Charge transfer with five strictly correlated electrons on 9 sites of a square lattice

A finite lattice model has five electrons, at most one per site. The sites are A (0,0), B (1,0), C (2,0), D (1,1), E (2,1), F (0,2), G (1,2), H (2,2), J (1,3):

  A B C
    D E
  F G H
    J

The Coulomb pair energy 120/r is rounded to w = 120, 85, 60, 54, 42, 40, 38 at squared distances r² = 1, 2, 4, 5, 8, 9, 10. For 0 ≤ x ≤ 0.8 the mean occupations are ρ = A 0.3, B 0.2 + x, C 0.9, D 0.6, E 0.9 − x, F 0.4, G 1 − x, H 0.1 + x, J 0.6. A plan is a mixture of configurations (lists of occupied sites) with these means, and V(x) is the least mean repulsion of any plan.

The pair energies are
    B   C   D   E  F   G   H   J
A 120  60  85  54 60  54  42  38
B     120 120  85 54  60  54  40
C          85 120 42  54  60  38
D             120 85 120  85  60
E                 54  85 120  54
F                    120  60  85
G                        120 120
H                             85

Lower bounds. For a potential u on the sites, let c be the least of repulsion minus summed u over the 126 configurations. Averaging over a plan gives V(x) ≥ c + Σ u_i ρ_i(x), a line of slope u_B + u_H − u_E − u_G. Each u below is optimal at the stated x, and a configuration that attains c is in brackets.
1. At x = 0, u = (0, 91, 83, 179, 142, 66, 186, 91, 40) has c = 765 − 539 = 226 (ACDGH) and Σuρ = 573.6 − 146x, so V ≥ 799.6 − 146x.
2. At x = 0.8, u = (34, 143, 88, 127, 94, 18, 90, 40, 0) has c = 672 − 323 = 349 (ABCFH) and Σuρ = 380 − x, so V ≥ 729 − x.
3. Lines 1 and 2 cross at x ≈ 0.49, where u = (0, 109, 89, 177, 139, 47, 156, 89, 29) has c = 765 − 511 = 254 (ACDGH) and Σuρ = 534.3 − 97x, so V ≥ 788.3 − 97x.
4. Lines 1 and 3 cross at x ≈ 0.23, where u = (0, 99, 91, 179, 142, 51, 164, 84, 33) has c = 765 − 518 = 247 (ACDGH) and Σuρ = 549.5 − 123x, so V ≥ 796.5 − 123x.
5. Lines 2 and 3 cross at x ≈ 0.62, where u = (18, 127, 84, 127, 131, 18, 106, 81, 0) has c = 744 − 416 = 328 (ABCGH) and Σuρ = 421.8 − 29x, so V ≥ 749.8 − 29x.
6. Lines 1 and 4 cross at x ≈ 0.13, where u = (0, 91, 83, 179, 142, 59, 172, 84, 33) has c = 765 − 518 = 247 (ACDGH) and Σuρ = 551.9 − 139x, so V ≥ 798.9 − 139x.
7. Lines 3 and 4 cross at x ≈ 0.32, where u = (0, 109, 97, 185, 144, 47, 156, 86, 29) has c = 765 − 524 = 241 (ACDGH) and Σuρ = 550.5 − 105x, so V ≥ 791.5 − 105x.
8. Lines 3 and 5 cross at x ≈ 0.57, where u = (0, 109, 66, 154, 113, 26, 133, 63, 8) has c = 710 − 363 = 347 (ABEGJ) and Σuρ = 429.8 − 74x, so V ≥ 776.8 − 74x.
9. Lines 2 and 5 cross at x ≈ 0.74, where u = (22, 131, 88, 127, 94, 18, 102, 40, 0) has c = 744 − 383 = 361 (ABCGH) and Σuρ = 386 − 25x, so V ≥ 747 − 25x.
10. Lines 4 and 7 cross at x ≈ 0.28, where u = (0, 99, 87, 175, 138, 47, 156, 80, 29) has c = 765 − 498 = 267 (ACDGH) and Σuρ = 527.5 − 115x, so V ≥ 794.5 − 115x.

Upper bounds. At both ends, and wherever the highest line changes, a plan attains it:
x = 0: 0.4 CDEGJ + 0.2 ACEFG + 0.1 ACEGJ + 0.1 BCEFG + 0.1 BDEGJ + 0.1 CDFGH costs 0.4·856 + 0.2·703 + 0.1·677 + 0.1·794 + 0.1·864 + 0.1·831 = 799.6.
Lines 1 and 6, x = 0.7/7 = 0.1: 0.3 CDEGJ + 0.2 BCEFG + 0.1 ACDGH + 0.1 ACEFG + 0.1 ACEGJ + 0.1 BDEGJ + 0.1 CDFHJ costs 0.3·856 + 0.2·794 + 0.1·765 + 0.1·703 + 0.1·677 + 0.1·864 + 0.1·685 = 785.
Lines 6 and 4, x = 2.4/16 = 0.15: 0.25 BCEFG + 0.2 CDEGJ + 0.15 ACDGH + 0.15 ACEGJ + 0.1 BDEGJ + 0.1 CDFHJ + 0.05 CDEFJ costs 0.25·794 + 0.2·856 + 0.15·765 + 0.15·677 + 0.1·864 + 0.1·685 + 0.05·743 = 778.05.
Lines 4 and 10, x = 2/8 = 0.25: 0.25 ACDGH + 0.2 BCEGJ + 0.15 BCEFG + 0.15 CDEFJ + 0.1 BDEGJ + 0.1 CDFHJ + 0.05 ACEGJ costs 0.25·765 + 0.2·776 + 0.15·794 + 0.15·743 + 0.1·864 + 0.1·685 + 0.05·677 = 765.75.
Lines 10 and 7, x = 3/10 = 0.3: 0.2 ACDGH + 0.2 BCEFG + 0.2 BCEGJ + 0.1 ACDHJ + 0.1 BDEGJ + 0.1 CDEFJ + 0.1 CDFHJ costs 0.2·765 + 0.2·794 + 0.2·776 + 0.1·638 + 0.1·864 + 0.1·743 + 0.1·685 = 760.
Lines 7 and 3, x = 3.2/8 = 0.4: 0.2 ACDHJ + 0.2 BCEFG + 0.2 BCEGJ + 0.1 ACDGH + 0.1 BCDFH + 0.1 BDEGJ + 0.1 CDFHJ costs 0.2·638 + 0.2·794 + 0.2·776 + 0.1·765 + 0.1·765 + 0.1·864 + 0.1·685 = 749.5.
Lines 3 and 8, x = 11.5/23 = 0.5: 0.3 ACDHJ + 0.2 BCDFH + 0.2 BCEGJ + 0.1 BCEFG + 0.1 BCFGH + 0.1 BDEGJ costs 0.3·638 + 0.2·765 + 0.2·776 + 0.1·794 + 0.1·744 + 0.1·864 = 739.8.
Lines 8 and 5, x = 27/45 = 0.6: 0.3 BCDFH + 0.2 ACDHJ + 0.2 BCEGJ + 0.1 ABEGJ + 0.1 BCDHJ + 0.1 BCFGH costs 0.3·765 + 0.2·638 + 0.2·776 + 0.1·710 + 0.1·747 + 0.1·744 = 732.4.
Lines 5 and 9, x = 2.8/4 = 0.7: 0.3 BCDFH + 0.2 BCDHJ + 0.1 ABCGH + 0.1 ABEGJ + 0.1 ACDHJ + 0.1 BCEGJ + 0.1 BCFHJ costs 0.3·765 + 0.2·747 + 0.1·744 + 0.1·710 + 0.1·638 + 0.1·776 + 0.1·638 = 729.5.
Lines 9 and 2, x = 18/24 = 0.75: 0.3 BCDHJ + 0.25 BCDFH + 0.15 ABCGH + 0.1 ABEGJ + 0.1 BCFHJ + 0.05 ACDHJ + 0.05 BCEFJ costs 0.3·747 + 0.25·765 + 0.15·744 + 0.1·710 + 0.1·638 + 0.05·638 + 0.05·692 = 728.25.
x = 0.8: 0.4 BCDHJ + 0.2 BCDFH + 0.1 ABCFH + 0.1 ABCGH + 0.1 ABEGJ + 0.1 BCFHJ costs 0.4·747 + 0.2·765 + 0.1·672 + 0.1·744 + 0.1·710 + 0.1·638 = 728.2.
Mixing neighbouring plans attains it in between, so V is exact throughout. Its greatest sag below its end-to-end chord is 15.18, and relative to that the largest gap was 83% with 2 lines, 23% with 3 or 4, 10% with 5 to 7 and 1.5% with 8 or 9.

At a kink two potentials are optimal, so their difference stops a combination of counts n from fluctuating:
x | slope | in every optimal plan
0.1 | −146 → −139 | 2n(G) + n(FHJ) = 3
0.15 | −139 → −123 | n(BC) − n(FG) = 0
0.25 | −123 → −115 | n(AB) − n(G) = 0
0.3 | −115 → −105 | 5n(BCD) + 3n(EH) = 13
0.4 | −105 → −97 | 3n(H) − 5n(E) − 8n(CD) = −13, and also n(CDE) = 2
0.5 | −97 → −74 | 23n(AB) + 2n(FJ) − 3n(EH) = 22, and also n(AB) = 1
0.6 | −74 → −29 | 45n(DG) + 26n(FJ) = 71
0.7 | −29 → −25 | 4n(ABC) − 4n(G) − 37n(E) − 41n(H) = −33
0.75 | −25 → −1 | n(AB) − n(G) = 1
For any bias b between −74 and −29, V(x) − bx is least at x = 0.6.